Bounds on the lowest ²B₂ and ⁴B₂ levels of Be₂Li⁸⁺ (equilateral triangle, R = 0.8 bohr)

Three electrons move in the continuum around fixed nuclei: Be(1), Be(2) and Li form an equilateral triangle of side R, where R = 0.8. In atomic units Ĥ = h₁ + h₂ + h₃ + 1/r₁₂ + 1/r₁₃ + 1/r₂₃, with h = −∇²/2 − 4/r_Be(1) − 4/r_Be(2) − 3/r_Li. Energies omit the nuclear repulsion, 2·12/0.8 + 16/0.8 = 50. The point group is C2v, with Be(1) at (0, 0.40, −0.19), Be(2) at (0, −0.40, −0.19) and Li at (0, 0, 0.50). In each of the sectors ²B₂ (transforming like y) and ⁴B₂, the levels are E₀ ≤ E₁ ≤ …, with each multiplet counted once. Enclose E₀.

Bounds are rounded outwards (lower ones and ρ down, upper ones up). Percentage gaps come from the printed numbers.

The simplest bound unites the centres. With the hydrogen-like g_A = −∇²/2 − 11/r_A, h = (4/11)g_Be(1) + (4/11)g_Be(2) + (3/11)g_Li, so dropping the repulsion and filling each g's shells gives at least −136.125 for doublets (1s² 2s) and −90.75 for quartets (1s 2s 2p). The states of h below −2.89 are counted by the eigenvalues above 1 of its Birman–Schwinger kernel. Expanding that in 1950 Sturmians, with a bound on the rest, shows that eigenvalue number 30 is at most 0.966, so there are only 29: 12×a₁ + 7×b₂ + 7×b₁ + 3×a₂. Gaussian orbitals |i⟩ approximate those, and 5×a₁ + 3×b₂ + a₂ + b₁ more allow for correlation. Bounds on their residuals prove h ≥ Σ eᵢ|i⟩⟨i| − 2.89(1 − P), where P projects on all 39. These are the main ones used below, with their radius about the centre of charge, their mean inverse distance from each kind of centre (which shows where they sit) and their e:

orbital | √⟨r²⟩ | ⟨1/r_Be(1)⟩ | ⟨1/r_Li⟩ | e
1a₁ | 0.507 | 2.56 | 1.65 | −18.432
1b₂ | 0.602 | 2.86 | 1.25 | −14.922
2a₁ | 0.665 | 1.53 | 3.15 | −12.852
1b₁ | 0.804 | 1.36 | 1.26 | −9.482
3a₁ | 1.1 | 1.16 | 1.02 | −7.710
4a₁ | 0.97 | 1.41 | 1.11 | −7.392
2b₂ | 1.0 | 1.20 | 1.32 | −7.141
5a₁ | 1.1 | 1.09 | 1.17 | −6.237
1a₂ | 1.1 | 1.10 | 0.93 | −6.233
3b₂ | 1.4 | 1.06 | 0.76 | −6.042

Without repulsion a configuration has its bare energy, the sum of its e. Bazley's projection restores part of the repulsion: by Cauchy–Schwarz, 1/r₁₂ is at least the operator that is (Q r₁₂ Q)⁻¹ on a set Q of orbital pairs and 0 elsewhere. One use of it is to split Ĥ into pairs, as half the sum of hᵢ + hⱼ + 2/rᵢⱼ. Each term is then above −30.872 (³B₂) as a triplet and −33.350 (¹A₁) as a singlet. That gives (3/4)(−30.872 − 33.350) ≥ −48.167 for doublets, which have on average 3/2 pairs of each kind, and (3/2)(−30.872) ≥ −46.308 for quartets, whose three pairs are all triplets. With the three projected repulsions kept together, a state with an electron outside P is only known to lie above the other two electrons' bound plus that electron's −2.89. That is a ceiling on the bounds, at −35.044 − 2.89 = −37.934 for doublets and −32.101 − 2.89 = −34.991 for quartets. With all pairs in Q, the sectors with the lowest bounds are:

sector | lowest configuration | bare | configurations | E₀ ≥
²B₂ | (1a₁)² 1b₂ | −18.432 − 18.432 − 14.922 = −51.786 | 5108 | −46.981
²A₁ | (1a₁)² 2a₁ | −18.432 − 18.432 − 12.852 = −49.716 | 5332 | −45.268
²B₁ | (1a₁)² 1b₁ | −18.432 − 18.432 − 9.482 = −46.346 | 4768 | −42.140
²A₂ | (1a₁)² 1a₂ | −18.432 − 18.432 − 6.233 = −43.097 | 4552 | −39.445
⁴B₂ | 1a₁ 1b₂ 2a₁ | −18.432 − 14.922 − 12.852 = −46.206 | 2364 | −42.542
⁴A₂ | 1a₁ 1b₂ 1b₁ | −18.432 − 14.922 − 9.482 = −42.836 | 2200 | −39.279
⁴A₁ | 1a₁ 1b₂ 2b₂ | −18.432 − 14.922 − 7.141 = −40.495 | 2343 | −37.315
⁴B₁ | 1a₁ 2a₁ 1b₁ | −18.432 − 12.852 − 9.482 = −40.766 | 2232 | −37.294

The next bare energies in ²B₂ are 1a₁ 1b₂ 2a₁ at −46.206, (1a₁)² 2b₂ at −44.005 and (1a₁)² 3b₂ at −42.906. The next bare energies in ⁴B₂ are 1a₁ 1b₂ 3a₁ at −41.064, 1a₁ 1b₂ 4a₁ at −40.746 and 1a₁ 1b₂ 5a₁ at −39.591. With Q limited to pairs of the lowest orbitals (39 s in all), the ceiling and the first two levels' bounds are:

orbitals | ²B₂ ceiling | E₀ ≥ | E₁ ≥ | ⁴B₂ ceiling | E₀ ≥ | E₁ ≥
2 | −38.128 | −47.477 | −45.061 | −35.098 | −45.061 | −39.919
3 | −38.098 | −47.429 | −42.540 | −35.098 | −42.845 | −39.919
4 | −38.090 | −47.421 | −42.540 | −35.098 | −42.845 | −39.919
6 | −38.048 | −47.322 | −42.488 | −35.064 | −42.787 | −38.412
9 | −38.044 | −47.292 | −42.428 | −35.057 | −42.758 | −38.138
13 | −38.030 | −47.249 | −42.369 | −35.049 | −42.709 | −38.078
29 | −38.012 | −47.199 | −42.318 | −35.035 | −42.672 | −38.014
34 | −37.968 | −47.091 | −42.227 | −35.008 | −42.606 | −37.942
39 | −37.934 | −46.981 | −42.120 | −34.991 | −42.542 | −37.894

For a normalized ψ of K symmetrized correlated Gaussians, λ = ⟨Ĥ⟩ is an upper bound and r = (Ĥ − λ)ψ is the residual. If λ < ρ ≤ E₁, then (Ĥ − E₀)(Ĥ − ρ) ≥ 0, which gives Temple's E₀ ≥ λ − ‖r‖²/(ρ − λ). Even with half its kinetic energy, h is certified to stay above −27. So with T the electrons' kinetic energy and any s > 0, Ĥ + c ≥ (T + s)/2 for c = 81 + s/2. Dividing the product by Ĥ + c discounts the residual's short wavelengths, and gives the weighted bound E₀ ≥ λ − μ(ρ + c)/(ρ − λ) for a certified μ ≥ 2⟨r|(T + s)⁻¹|r⟩. Both norms are rounded up far enough to cover the rounding of λ.

²B₂ has ρ = −42.12, s = 20 and c = 91:

K | λ | ‖r‖² | μ | Temple's bound | weighted bound | seconds
4 | −46.134 | 171 | 0.855 | −88.8 | −56.546 | 0.1
8 | −46.444 | 110 | 0.406 | −71.9 | −51.034 | 0.3
16 | −46.599 | 74.7 | 0.170 | −63.3 | −48.455 | 0.9
32 | −46.675 | 52.0 | 0.0597 | −58.1 | −47.316 | 2.4
64 | −46.698 | 30.0 | 0.0168 | −53.26 | −46.878 | 11
128 | −46.7043 | 15.1 | 0.00424 | −50.00 | −46.7496 | 45
256 | −46.7058 | 6.22 | 0.000975 | −48.07 | −46.7162 | 170

In the last row ρ − λ = 4.5858, so the weighted bound subtracts 0.000975·48.88/4.5858 ≤ 0.0104.

⁴B₂ has ρ = −37.9, s = 20 and c = 91:

K | λ | ‖r‖² | μ | Temple's bound | weighted bound | seconds
4 | −42.006 | 136 | 0.562 | −75.2 | −49.274 | 0.1
8 | −42.241 | 107 | 0.287 | −66.9 | −45.752 | 0.3
16 | −42.378 | 66.2 | 0.107 | −57.2 | −43.647 | 0.9
32 | −42.421 | 40.1 | 0.0354 | −51.30 | −42.837 | 3.4
64 | −42.435 | 22.1 | 0.00873 | −47.31 | −42.538 | 11
128 | −42.4385 | 11.5 | 0.00209 | −44.98 | −42.4630 | 41
256 | −42.43927 | 5.35 | 0.000425 | −43.62 | −42.44425 | 190

In the last row ρ − λ = 4.53927, so the weighted bound subtracts 0.000425·53.1/4.53927 ≤ 0.00498.

Here are the lower bounds together. In brackets is each one's gap to the best upper bound, relative to the ionization energy (the ion's ground energy, from a separate trial function, less this level's upper bound: −34.916 + 46.705 = 11.789 for ²B₂) and the mean electron repulsion (3.635 for ⁴B₂).

method | ²B₂ | ⁴B₂
united centres | −136.125 (758%) | −90.75 (1329%)
bare | −51.786 (43%) | −46.206 (104%)
pairs | −48.167 (12%) | −46.308 (106%)
Bazley, 39 orbitals | −46.981 (2.3%) | −42.542 (2.8%)
Temple | −48.07 (12%) | −43.62 (32%)
weighted | −46.7162 (0.088%) | −42.44425 (0.14%)
E₀ ∈ | [−46.7162, −46.7058] | [−42.44425, −42.43927]

⁴B₂ − ²B₂ is in [4.26155, 4.27693], and the first row whose bound on ⁴B₂ proves that order is "bare". Adding 50 for the centres puts ²B₂ above 3.283, at least 24.880 above separated ground-state Be²⁺ + Be³⁺ + Li³⁺ (at most −(4 − 5/16)² − 8 ≤ −21.597, by a screened 1s² trial function). Adding 50 for the centres puts ⁴B₂ above 7.555, at least 28.055 above separated ground-state Be³⁺ + Be³⁺ + Li²⁺ (−8 − 8 − 9/2 = −20.5). The lowest doublet is ²B₂, as the same methods give ²A₁ ≥ −45.268, ²B₁ ≥ −42.140 and ²A₂ ≥ −39.445. The lowest quartet is ⁴B₂, as the same methods give ⁴A₂ ≥ −39.279, ⁴A₁ ≥ −37.315 and ⁴B₁ ≥ −37.294. The last trial functions have these means, which are not bounds (Σ runs over the electrons or their pairs, and equivalent centres are averaged):

state | kinetic energy | r₁₂ | Σ1/rᵢⱼ | Σ1/r_Be(1) | Σ1/r_Li
²B₂ | 23.501 | 0.787 | 4.812 | 7.634 | 4.650
⁴B₂ | 26.381 | 0.927 | 3.635 | 6.823 | 5.957